Barta and Temple with polynomials for a quadratic-plus-quartic potential in a box

(a) A particle in the interval |x| < 1, with ψ = 0 on the boundary, has H = −d²/dx² + V with V = 2x² + 30x⁴ (ħ²/2m = 1). E₀ is its lowest energy. Enclose E₀.
(b) As in (a), with V = 30x² + 30x⁴.

Bounds are rounded outwards (lower ones down, upper ones up), the second level without V is rounded down, and energy variances are rounded up. Gaps and percentages come from the rounded numbers as printed.

(a) The ground state has no node, so work among even states. By symmetry all formulas are written for x > 0.

If ψ > 0 inside, Barta's inequality gives E₀ ≥ inf U, where U = Hψ/ψ.

For ψ = (1 − x²)(1 − x²/5) = 1 − 6x²/5 + x⁴/5, Hψ = 12/5 − 2x²/5 + 138x⁴/5 − 178x⁶/5 + 6x⁸, and
  (5 − x²)(U − 12/5) = 62x²/5 + 148x⁴ − 30x⁶ = x⁴(148 − 30x²) + 62x²/5 ≥ 0
so E₀ ≥ 12/5 = 2.4.

For ψ = (1 − x²)(1 − 7x²/8 + 3x⁴/8) = 1 − 15x²/8 + 5x⁴/4 − 3x⁶/8, Hψ = 15/4 − 13x² + 75x⁴/2 − 215x⁶/4 + 147x⁸/4 − 45x¹⁰/4, and
  (8 − 7x² + 3x⁴)(U − 83/25) = 86/25 − 1269x²/25 + 5401x⁴/25 − 204x⁶ + 90x⁸ = 90(x⁴ − 17x²/15 + 3/20)² + (1836/25)(x² − 7/51)² + 107/3400 ≥ 0
so E₀ ≥ 83/25 = 3.32.

Without V the second level of this sector is 9π²/4 > 22. As
  V = 2x² + 30x⁴ ≥ 0
H's second level is E₁ ≥ 22 = ρ. If E₁ ≥ ρ, then (H − E₀)(H − ρ) ≥ 0, so a state of mean energy η < ρ and variance σ² gives Temple's bounds η − σ²/(ρ − η) ≤ E₀ ≤ η.

For ψ = 1 − 3x²/2 + x⁴/2, (H − 4)ψ = −1 + 2x² + 25x⁴ − 44x⁶ + 15x⁸. Averaging over the normalized measure, ⟨xⁿ⟩ = 1/(n + 1). Then
  ‖ψ‖² = ⟨1 − 3x² + 13x⁴/4 − 3x⁶/2 + x⁸/4⟩ = 1 − 1 + 13/20 − 3/14 + 1/36 = 146/315
  (ψ, (H − 4)ψ) = ⟨−1 + 7x²/2 + 43x⁴/2 − 161x⁶/2 + 187x⁸/2 − 89x¹⁰/2 + 15x¹²/2⟩ = −1 + 7/6 + 43/10 − 23/2 + 187/18 − 89/22 + 15/26 = −727/6435
  ‖(H − 4)ψ‖² = ⟨1 − 4x² − 46x⁴ + 188x⁶ + 419x⁸ − 2140x¹⁰ + 2686x¹² − 1320x¹⁴ + 225x¹⁶⟩ = 1 − 4/3 − 46/5 + 188/7 + 419/9 − 2140/11 + 2686/13 − 88 + 225/17 = 907117/765765
so η = 4 + (−727/6435)/(146/315) = 78423/20878 and σ² = (907117/765765)/(146/315) − (5089/20878)² < 2.5. Thus E₀ ≥ 78423/20878 − 2.5/(22 − 78423/20878) > 3.619.

So 3.619 ≤ E₀ ≤ 3.757, a gap of 5.1% of the kinetic energy (2.68). Numerically (uncertified) E₀ ≈ 3.6876. On the same scale the lower bounds 2.400, 3.320 and 3.619 miss it by 48%, 14% and 2.6%, and the upper by 2.6%.

(b) For ψ = (1 − x²)(1 − 11x²/6 + 4x⁴/3) = 1 − 17x²/6 + 19x⁴/6 − 4x⁶/3, Hψ = 17/3 − 8x² − 15x⁴ + 10x⁶ + 55x⁸ − 40x¹⁰, and
  (1 − x)(1 + x)(6 − 11x² + 8x⁴)(U − 17/3) = 145x²/3 − 593x⁴/3 + 316x⁶/3 + 330x⁸ − 240x¹⁰ = x²(x² − 2/5)²[(1 − x²)(102 + 240x²) + 5429/60] + (1233/20)x²(x² − 8/15)² ≥ 0
so E₀ ≥ 17/3 > 5.66.

As
  V = 30x² + 30x⁴ ≥ 0
H's second level is E₁ ≥ 22 = ρ.

For ψ = 1 − 2x² + x⁴, (H − 6)ψ = −2 + 30x² − 36x⁴ − 30x⁶ + 30x⁸. Averaging over the normalized measure, ⟨xⁿ⟩ = 1/(n + 1). Then
  ‖ψ‖² = ⟨1 − 4x² + 6x⁴ − 4x⁶ + x⁸⟩ = 1 − 4/3 + 6/5 − 4/7 + 1/9 = 128/315
  (ψ, (H − 6)ψ) = ⟨−2 + 34x² − 98x⁴ + 72x⁶ + 54x⁸ − 90x¹⁰ + 30x¹²⟩ = −2 + 34/3 − 98/5 + 72/7 + 6 − 90/11 + 30/13 = 2176/15015
  ‖(H − 6)ψ‖² = ⟨4 − 120x² + 1044x⁴ − 2040x⁶ − 624x⁸ + 3960x¹⁰ − 1260x¹² − 1800x¹⁴ + 900x¹⁶⟩ = 4 − 40 + 1044/5 − 2040/7 − 208/3 + 360 − 1260/13 − 120 + 900/17 = 186944/23205
so η = 6 + (2176/15015)/(128/315) = 909/143 and σ² = (186944/23205)/(128/315) − (51/143)² < 19.7. Thus E₀ ≥ 909/143 − 19.7/(22 − 909/143) > 5.09.

So 5.66 ≤ E₀ ≤ 6.36, a gap of 21% of the kinetic energy (3.41). Numerically (uncertified) E₀ ≈ 6.111. On the same scale the lower bounds 5.66 and 5.09 miss it by 13% and 30%, and the upper by 7.3%.